A separable force with a repulsive part

(a) An s wave u(r), with u(0) = 0, has the energy ∫u′² − g(∫Au)² + h(∫Bu)², where A = e^(−r/2), B = e^(−4r), g = 8 and h = 48. Enclose its lowest energy E₀.
(b) As in (a), with g = 36.
(c) As in (a), with g = 60.

Bounds are rounded outwards (lower ones down, upper ones up), and the test's values are rounded towards 1. Gaps and percentages come from the rounded numbers as printed.

(a) Dropping both positive terms, E₀ ≥ −g∫A² = −8(1) = −8. To keep the kinetic energy, let [·, ·] be the form of the inverse of κ² − d²/dr², so that [e^(−ar), e^(−br)] = 1/((a + b)(a + κ)(b + κ)). By Cauchy–Schwarz, E₀ ≥ −κ² exactly when g([A, A] − [A, B]²/(1/h + [B, B])) ≤ 1.

Without the repulsion, κ = 5/2 passes, as g[A, A] = 8(1/9) = 8/9 ≤ 1. So E₀ ≥ −25/4.

At κ = 7/3, [A, A] = 36/289, [A, B] = 4/323 and [B, B] = 9/2888. The test gives 8(36/289 − (4/323)²/(415/17328)) ≤ 0.946, so E₀ ≥ −49/9.

At κ = 9/4, [A, A] = 16/121, [A, B] = 32/2475 and [B, B] = 2/625. The test gives 8(16/121 − (32/2475)²/(721/30000)) ≥ 1.0022, so E₀ < −81/16.

So −5.445 ≤ E₀ ≤ −5.062, a gap of 7.5% of the binding energy. Numerically (uncertified) E₀ ≈ −5.0764. On the same scale the lower bounds −8.000, −6.250 and −5.445 miss it by 58%, 23% and 7.3%, and the upper by 0.28%.

(b) Dropping both positive terms, E₀ ≥ −g∫A² = −36(1) = −36.

Without the repulsion, κ = 6 passes, as g[A, A] = 36(4/169) = 144/169 ≤ 1. So E₀ ≥ −36.

At κ = 11/2, [A, A] = 1/36, [A, B] = 2/513 and [B, B] = 1/722. The test gives 36(1/36 − (2/513)²/(385/17328)) ≤ 0.976, so E₀ ≥ −121/4.

At κ = 5, [A, A] = 4/121, [A, B] = 4/891 and [B, B] = 1/648. The test gives 36(4/121 − (4/891)²/(29/1296)) ≥ 1.15, so E₀ < −25.

So −30.3 ≤ E₀ ≤ −25.0, a gap of 18% of the binding energy. Numerically (uncertified) E₀ ≈ −29.43. On the same scale the lower bounds −36.0, −36.0 and −30.3 miss it by 22%, 22% and 3.0%, and the upper by 15%.

(c) Dropping both positive terms, E₀ ≥ −g∫A² = −60(1) = −60.

Without the repulsion, κ = 8 passes, as g[A, A] = 60(4/289) = 240/289 ≤ 1. So E₀ ≥ −64.

At κ = 15/2, [A, A] = 1/64, [A, B] = 1/414 and [B, B] = 1/1058. The test gives 60(1/64 − (1/414)²/(553/25392)) ≤ 0.922, so E₀ ≥ −225/4.

At κ = 7, [A, A] = 4/225, [A, B] = 4/1485 and [B, B] = 1/968. The test gives 60(4/225 − (4/1485)²/(127/5808)) ≥ 1.046, so E₀ < −49.

So −56.3 ≤ E₀ ≤ −49.0, a gap of 14% of the binding energy. Numerically (uncertified) E₀ ≈ −51.49. On the same scale the lower bounds −60.0, −64.0 and −56.3 miss it by 17%, 24% and 9.3%, and the upper by 4.8%.